Spin-polarized electrons in a Landau level at ν = 1/4 with V₁, V₃, V₅ and V₇ repulsion: bounds in the thermodynamic limit

Spin-polarized electrons are restricted to a Landau level of the infinite plane, at filling ν = 1/4. Pairs of relative angular momentum m have the energies V₁ = 1, V₃ = 0.75, V₅ = 0.5 and V₇ = 0.25, and the others none. The magnetic length is 1. Bound e, the least energy per particle of a translation-invariant state.

Bounds are rounded outwards (lower ones down, upper ones up). Gaps come from the printed numbers.

Uniform Hartree–Fock has e₀ = 2ν Σ V_m = 1.25. Fourier components b_G of the local filling add Σ b_G² U(G)/(2ν), where U = 4 Σ V_m L_m(G²) exp(−G²/2) = (10 − 30 G² + 25 G⁴ − (29/3) G⁶ + (15/8) G⁸ − (23/120) G¹⁰ + (7/720) G¹² − (1/5040) G¹⁴) exp(−G²/2). These periodic states (the crystals are triangular), averaged over translations, bound e from above. Each shows its first shells with |b_G| > 0.002, with U at the unrounded G, and r collects the other shells and the rounding.
Stripes of wave number 1.05, G ≈ 1.05, 2.10, 3.15: e₀ + 2·[2·0.225²·(−1.825) + 2·0.159²·(−1.170) + 2·0.075²·(−0.910) + r] ≤ 0.739, with r ≈ −0.0015.
Electron crystal, G ≈ 1.35, 2.33, 2.69: e₀ + 2·[6·0.159²·(−1.205) + 6·0.064²·(−1.096) + 6·0.041²·(−0.882) + r] ≤ 0.811, with r ≈ −0.0009.
Two-electron bubbles, G ≈ 0.95, 1.65, 1.90: e₀ + 2·[6·0.154²·(−1.715) + 6·0.041²·(−0.861) + 6·0.009²·(−1.059) + r] ≤ 0.683, with r ≈ −0.0305.
Three-electron bubbles, G ≈ 0.78, 1.35, 1.56: e₀ + 2·[6·0.153²·(−0.665) + 6·0.037²·(−1.205) + 6·0.005²·(−0.876) + r] ≤ 0.974, with r ≈ −0.035.

The pair projector on m has the Fourier transform 4π L_m(q²) exp(−q²/2), with Laguerre's L_m. A positive-definite interaction costs at least its Hartree energy less its self-energy, which for that projector is ν − (−1)^m per particle. Pairs with even m don't occur, so their energies can be changed freely, and the others can be lowered. So use any pair energies w_m with w_m ≤ V_m for odd m and P(x) = Σ w_m L_m(x) ≥ 0 for x = q² ≥ 0. Then e ≥ −(3/4) Σ_even w_m + (5/4) Σ_odd w_m.
With w₀, …, w₈ = 1.546, 1, 0.824, 0.626, 0.5, 0.353, 0.248, 0.135, 0.067, Σ w_m L_m(x) = 5.299 − 11.26 x + 17.663 x²/2! − 19.593 x³/3! + 15.4 x⁴/4! − 8.428 x⁵/5! + 3.069 x⁶/6! − 0.671 x⁷/7! + 0.067 x⁸/8!. An exact root count shows P ≥ 0, with local minima of 0.00013 at q ≈ 1.16, 0.00073 at q ≈ 2.28, 0.041 at q ≈ 3.40 and 1.7 at q ≈ 4.68. So e ≥ (−3/4)·3.185 + (5/4)·2.114 ≥ 0.253.

The table gives the best such bound, with w_m to six places, as more m are used, so its rows are separate certificates that can beat the more coarsely rounded working above. It also describes the dual optimum (uncertified): the rings where P = 0, which carry all its structure factor, and its pairs per particle in each channel, which would be 1/2 without correlations.
m ≤ | e ≥ | gap | first rings, q | pairs, m = 1, 3, … | time
0 | 0.000 | 120% | – | – | 9 ms
2 | 0.000 | 120% | – | – | 0.1 s
4 | 0.000 | 120% | – | – | 0.1 s
6 | 0.000 | 120% | – | – | 0.6 s
8 | 0.254 | 76% | 1.16, 2.28, 3.40 | 0.25, 0, 0, 0 | 0.5 s
12 | 0.258 | 75% | 1.16, 2.27, 3.38 | 0.26, 0, 0, 0 | 0.7 s
20 | 0.284 | 70% | 1.14, 2.22, 2.71 | 0.29, 0, 0, 0 | 0.8 s
32 | 0.295 | 68% | 1.13, 2.19, 2.44 | 0.30, 0, 0, 0 | 1 s
So 0.295 ≤ e ≤ 0.683, with the lower bound from the row m ≤ 32, whose own certificate isn't printed. Gaps are shares of e₀ − 0.683 = 0.567, and include the trial state's error.

Other fillings, with m ≤ 20:
ν | e ≥ | e ≤ | best state tried
1/6 | 0.000 | 0.193 | electron crystal
1/3 | 0.765 | 1.134 | two-electron bubbles
2/5 | 1.178 | 1.534 | three-electron bubbles
1/2 | 1.797 | 2.108 | stripes of wave number 1.05